Pairing of 14 active neutrons in the orbits below ²⁰⁸Pb: quasi-spin bounds

Above a frozen core, the model keeps four levels (i13/2, p3/2, f5/2, p1/2) at ε = 0, 0.7, 1, 1.6 MeV, with room for Ω = 7, 2, 3, 1 time-reversed pairs. All 14 neutrons are paired (seniority 0). With p_j pairs in level j, and S₊ = Σ S_j₊ creating a pair in any state,
H = 1.4 p₂ + 2 p₃ + 3.2 p₄ − G S₊S₋, G = 0.15 MeV.
Bound the lowest energy E in this sector.

Bounds are rounded outwards (lower ones down, upper ones up), and the terms that go into them to the safe side. Gaps come from the printed numbers, unless stated otherwise.

The levels are quasi-spins 7/2, 1, 3/2, 1/2, with S_j₊S_j₋ = p_j(Ω_j − p_j + 1). The Fermi sea p = (7, 0, 0, 0) gives E ≤ 0 − 0.15·(7·1) = −1.05. The total quasi-spin is ≤ 13/2, so its Casimir gives S₊S₋ ≤ 7·7 = 49 and E ≥ 0 − 0.15·49 = −7.35. The state φ that attains 49 fills each level to 7/13, and has energy (7/13)·12 − 7.35 ≤ −0.888.

Pair vibrations (RPA). Close the lowest level, with seven pairs and energy 0. Let b = S_j₋/√Ω_j above and S_j₊/√Ω_j below. Then b†b is at most the number of excitations and [b, b†] ≤ 1, so Bogoliubov's sum of squares for true bosons, if stable, still bounds H from below. Give the bosons the coupling 0.066, and bound the other 0.084 of G by the Casimir. The modes solve
7/z + 2/(1.4 − z) + 3/(2 − z) + 1/(3.2 − z) = 1/0.066.
At z = 0.7627 the left side is at most 9.1780 + 3.1383 + 2.4247 + 0.4103 < 1/0.066, so this chemical potential is stable, and the root below that is ≤ 0.7627. Its shift from the closed level gives the zero-point energy, so E ≥ 0 − (0.7627 − 0) − 0.084·49 ≥ −4.879.

Cauchy–Schwarz. With weights w = 0.53, 0.19, 0.23, 0.05 of sum 1, S₊S₋ ≤ Σ S_j₊S_j₋/w_j, so H ≥ Σ f_j(p_j) with convex f_j:
f₁ = −(0.15/0.53) p(8 − p), increments −1.981, −1.415, −0.849, −0.283, 0.283, 0.849, 1.415
f₂ = 1.4 p − (0.15/0.19) p(3 − p), increments −0.179, 1.400
f₃ = 2 p − (0.15/0.23) p(4 − p), increments 0.043, 1.348, 2.652
f₄ = 3.2 p − (0.15/0.05) p(2 − p), increments 0.200
The 7 smallest increments end at 0.200 (next: 0.283) and give p = (4, 1, 1, 1), so E ≥ −4.5284 − 0.179 + 0.0434 + 0.2 ≥ −4.464.

Barta. No off-diagonal element of H is positive, so E is at least the least local energy Hψ/ψ of any ψ > 0. With the amplitude Π x_j^p_j on each placement of the 7 pairs, Hψ/ψ = Σ 2ε_j p_j − G[7 + (Σ p_j/x_j)(Σ (Ω_j − p_j) x_j)]. For x = 1, 0.412, 0.412, 0.335, the five lowest of the 24 fillings p and the highest are
(7, 0, 0, 0): 0 − 0.15·(7 + 7·2.395) ≥ −3.565
(2, 2, 3, 0): 8.8 − 0.15·(7 + 14.136·5.335) ≥ −3.563
(1, 2, 3, 1): 12 − 0.15·(7 + 16.121·6) ≥ −3.559
(5, 2, 0, 0): 2.8 − 0.15·(7 + 9.8544·3.571) ≥ −3.529
(6, 1, 0, 0): 1.4 − 0.15·(7 + 8.4272·2.983) ≥ −3.421
(4, 0, 2, 1): 7.2 − 0.15·(7 + 11.8395·4.236) ≥ −1.373
So E ≥ −3.565.

Two-level pieces. Write H as a sum of three pieces, each with one step of the spectrum and a share of G, so that E is at least the sum of their minima. With q pairs above level k, a piece is tridiagonal in q, for two quasi-spins that Perron–Frobenius makes maximal.
k | piece | quasi-spins | q | lowest ≥
1 | 1.4 q − 0.1095 S₊S₋ | 7/2, 3 | 0 to 6 | −2.0576
2 | 0.6 q − 0.039 S₊S₋ | 9/2, 2 | 0 to 4 | −1.1280
3 | 1.2 q − 0.0015 S₊S₋ | 6, 1/2 | 0 to 1 | −0.0631
Piece 1 has diagonal (−0.7665, −0.571, 0.0625, 1.134, 2.6435, 4.591, 6.9765) and off-diagonal −0.1095·(√42, √120, √180, √192, √150, √72). Shifted by 2.0576, its pivots are 1.29, 1.10, 0.808, 0.520, 0.277, 0.158, 3.6 > 0.
Piece 2 has diagonal (−0.819, −0.492, −0.009, 0.63, 1.425) and off-diagonal −0.039·(√84, 12, √150, √96). Shifted by 1.1280, its pivots are 0.309, 0.223, 0.135, 0.0646, 0.29 > 0.
Piece 3 has diagonal (−0.063, 1.1355) and off-diagonal −0.0015·(√42). Shifted by 0.0631, its pivots are 0.000100, 0.25 > 0.
Summing all three, E ≥ −3.249.

The projected BCS state (S₁₊ + 0.44 S₂₊ + 0.32 S₃₊ + 0.2 S₄₊)⁷|0⟩/7! has a squared norm of about 11.9, the t⁷ coefficient of (1 + t)⁷ (1 + 0.1936 t)² (1 + 0.1024 t)³ (1 + 0.04 t). It has ⟨p⟩ ≈ 5.49, 0.737, 0.676, 0.0977 and, from unrounded values, Σ 2ε_j⟨p_j⟩ ≤ 2.69589 and ⟨S₊S₋⟩ ≥ 37.05841, so E ≤ 2.69589 − 0.15·37.05841 ≤ −2.8628. Barta's least and greatest local energies Hψ/ψ for a converged ψ > 0 (24 components, 10 ms) give −2.8727 ≤ E ≤ −2.8726, with ⟨p⟩ ≈ 5.51, 0.728, 0.669, 0.0964. That upper bound is a gain of 1.8226 MeV on the sea, of which this projected state misses 0.54%.

The column G = 0.15 gives the gap from each lower bound above to −2.8726, as a share of that gain. The other two use their own gains, and retuned, unrounded bounds.
method | G = 0.0375 | G = 0.15 | G = 0.6 | time
Casimir | 3663% | 246% | 31% | <1 ms
bosons | 9.1% | 110% | 18% | 0.1 s
Cauchy–Schwarz | 1.4% | 87% | 51% | 50 ms
Barta | 325% | 38% | 1.5% | 20 ms
two-level pieces | 46% | 21% | 1.2% | 30 ms